Weighted clusters for the spin-1/2 Heisenberg model on the CdSO₄ net, J = (−0.5, 1)

Spins 1/2 sit on the infinite CdSO₄ net (layers of parallel chains, stacked crosswise). Its 3D cell has two sites (A1, A2), and A1(1,0,0) is A1 shifted by (1,0,0) cells. Each cell's four bonds form two symmetry classes:
class 1, J₁ = −0.5: A1–A1(1,0,0), A2–A2(0,1,0) (making chains)
class 2, J₂ = 1: A1–A2, A1–A2(0,0,1) (making chains)
H = Σ J Sᵢ·Sⱼ counts each bond once, with ħ = 1. Bound the ground-state energy per site, e.

Bounds are rounded outwards (lower ones down, upper ones up). Unless stated otherwise, gaps and percentages come from the printed numbers.

Let c₁, c₂ be the means of ⟨S·S⟩ over each class. Then e = −0.5 c₁ + c₂. Adding angular momenta shows −c₁ ≥ −1/4 on a bond and 2c₂ ≥ −1 on a two-arm star (A1, A2, A2(0,0,1)). Multiplying by 0.5 and 0.5 and summing gives e ≥ −0.6250.

Any state bounds e from above. These repeat a unit along the given cell vectors, perhaps with commuting or disjoint gates on top, so that interval arithmetic can evaluate them on the infinite lattice.
optimized unit | repeated by | e ≤
two unentangled spins | (1,0,0) (0,1,0) (0,0,1) | −0.375 + 10⁻⁶
two spins with 4 commuting gates exp(−iθSᶻSᶻ), one a bond, in local axes | (1,0,0) (0,1,0) (0,0,1) | −0.4815
one 16-site cluster | (2,−1,1) (1,2,0) (1,−1,−1) | −0.4834
one 14-site cluster joined by one 4-site gate | (2,1,0) (1,−1,−1) (0,2,−1) | −0.4904

For Anderson's cluster bound, spread one cell's total couplings, −1 for c₁ and 2 for c₂, over the matching terms in a cluster, to make an operator W. Averaged over its symmetry copies, ⟨W⟩ = 2e in the ground state, so e ≥ λ/2 for its lowest eigenvalue λ. The weights can be tuned, and other terms added with weights that cancel over equivalent places, since neither changes that average. These are six of 44 clusters tried with tuned weights, each the best trade-off of bound and simplicity in its size range, except IV, picked as a weaker contrast:
I, A1 with its four neighbours: A1, A1(1,0,0), A1(−1,0,0), A2, A2(0,0,1)
II, A1 with its four neighbours and two further sites: A1, A1(1,0,0), A1(−1,0,0), A2, A2(0,0,1), A1(0,0,1), A1(0,0,−1)
III, A1 with its four neighbours and six further sites: A1, A1(1,0,0), A1(−1,0,0), A2, A2(0,0,1), A1(0,0,1), A1(0,0,−1), A2(1,0,0), A2(−1,0,0), A2(1,0,1), A2(−1,0,1)
IV, an octagon with four of its 16 neighbours: A1, A2, A2(0,1,0), A1(0,1,0), A1(1,1,0), A2(1,1,1), A2(1,0,1), A1(1,0,0), A2(1,0,0), A2(0,0,1), A2(1,1,0), A2(0,1,1)
V, A1 with its four neighbours and eight further sites: A1, A1(1,0,0), A1(−1,0,0), A2, A2(0,0,1), A1(0,0,1), A1(0,0,−1), A2(0,0,−1), A2(0,0,2), A2(1,0,0), A2(−1,0,0), A2(1,0,1), A2(−1,0,1)
VI, A1 with its four neighbours and ten further sites: A1, A1(1,0,0), A1(−1,0,0), A2, A2(0,0,1), A1(0,0,1), A1(0,0,−1), A1(2,0,0), A1(−2,0,0), A2(0,0,−1), A2(0,0,2), A2(1,0,0), A2(−1,0,0), A2(1,0,1), A2(−1,0,1)

The table has certified lower bounds on e, with the number of free weights in brackets. The gap is from a row's best bound to the best trial state's energy, relative to that energy's magnitude, 0.4904.
cluster | sites | bonds by class | equal weights | tuned weights | added pair terms | added four-site terms | gap | seconds
I | 5 | 2+2 | −0.5966 | none free | none free | none free | 22% | <0.1
II | 7 | 2+4 | −0.5795 | −0.5439 (1) | −0.5421 (2) | none free | 11% | <0.1
III | 11 | 2+8 | −0.5728 | −0.5384 (2) | −0.5343 (6) | −0.5336 (17) | 8.8% | 0.8
IV | 12 | 6+8 | −0.5637 | −0.5583 (1) | −0.5435 (4) | −0.5410 (32) | 10% | 1
V | 13 | 2+10 | −0.5546 | −0.5296 (3) | −0.5227 (12) | −0.5214 (75) | 6.3% | 11
VI | 15 | 4+10 | −0.5686 | −0.5296 (4) | −0.5220 (16) | not run | 6.4% | 13
On V, tuned weights close 39% of the gap from −0.5546, added pair terms 11% and added four-site terms 2.0%. The 11 sites of III beat the 12 of IV by 0.0074.

Number the sites of V from 1 to 13. Each row's terms share its weight evenly.
for | terms | equal weight | mean in a ground state of that W | tuned weight
c₁ | 1–2, 1–3 | −1 | 0.201 | −1
c₂ | 1–4, 1–5 | 0.4 | −0.375 | 1.05
c₂ | 2–10, 2–12, 3–11, 3–13 | 0.8 | −0.464 | 0.36
c₂ | 4–7, 5–6 | 0.4 | −0.367 | 0.46
c₂ | 6–9, 7–8 | 0.4 | −0.600 | 0.13
Equal weights let c₂ be −0.600 on 6–9 but −0.367 on the equivalent 4–7. Tuning gives these two terms the weights 0.065 and 0.23, and both means become −0.434 in a mixture of the tuned W's lowest states. For total Sᶻ = 1/2, 3/2, 5/2, 7/2, 9/2, W's lowest levels are −1.0590, −1.0590, −0.9872, −0.8889, −0.7684, and no other sector goes below the least of them. With these rounded weights, interval Cholesky factorization proves W ≥ −1.0591, so e ≥ −0.5296.

That optimum still tells apart operators that the lattice makes equivalent. Added terms equalize the sets (a), (b) and (c) in turn, each the best of up to four tried, using six of the nine further free weights.
set | added terms | mean just before its turn | weight
(a) | S·S on 1–6, 1–7 | 0.205 | −0.405
(a) | S·S on 4–5 | 0.211 | −0.04
(a) | S·S on 4–8, 5–9 | 0.197 | 0.277
(a) | S·S on 10–12, 11–13 | 0.250 | 0.168
(b) | S·S on 1–10, 1–11, 1–12, 1–13 | −0.195 | 0.324
(b) | S·S on 2–4, 2–5, 3–4, 3–5 | −0.217 | −0.32
(b) | S·S on 6–12, 6–13, 7–10, 7–11 | −0.195 | −0.004
(c) | S·S on 1–8, 1–9 | −0.191 | 0.231
(c) | S·S on 4–6, 5–7 | −0.211 | −0.231
The five earlier weights are now −1, 1.346, 0.31, 0.214, 0.13. With this rounding, W ≥ −1.0460, so e ≥ −0.5230, a gain of 0.0066. With unrounded weights, the three steps bring 59.2%, 23.3% and 17.5% of the gain. The table's −0.5227 comes from a separate certificate, with all twelve free weights tuned to seven decimals.

The best lower bound is the table's entry for V with added four-site terms, whose certificate isn't printed. So −0.5214 ≤ e ≤ −0.4904, which is 0.1154 to 0.1464 below the unentangled state's −0.375. Quantum Monte Carlo on 1200 sites at temperature 1/40 gives an uncertified −0.4967 ± 0.0001, 80% of the way from the lower bound to the upper.
uncertified mean | optimum of cluster V | best trial state | difference × coefficient in e
c₁ | 0.1860 | 0.1526 | 0.0167
c₂ | −0.4283 | −0.4142 | 0.0141
The last column adds up to 0.0308, which differs from cluster V's gap of 0.0310 owing to rounding.

Retuning cluster V, without added terms, at other values of J₁ gives these bounds, beside its uncertified means:
J₁ | e ≥ | c₁ | c₂
−1.1 | −0.6565 | 0.22 | −0.41
−0.9 | −0.6122 | 0.22 | −0.42
−0.7 | −0.5696 | 0.21 | −0.42
−0.3 | −0.4937 | 0.16 | −0.44
−0.1 | −0.4654 | 0.11 | −0.45
0.3 | −0.5085 | −0.24 | −0.43
Used as a trial state at another J₁, the original ground state has energy e + (c₁)(J₁ + 0.5), which can't be below that row's bound. Since e ≤ −0.4904, J₁ = −0.1 gives c₁ ≥ (−0.4654 + 0.4904)/0.4 ≥ 0.062.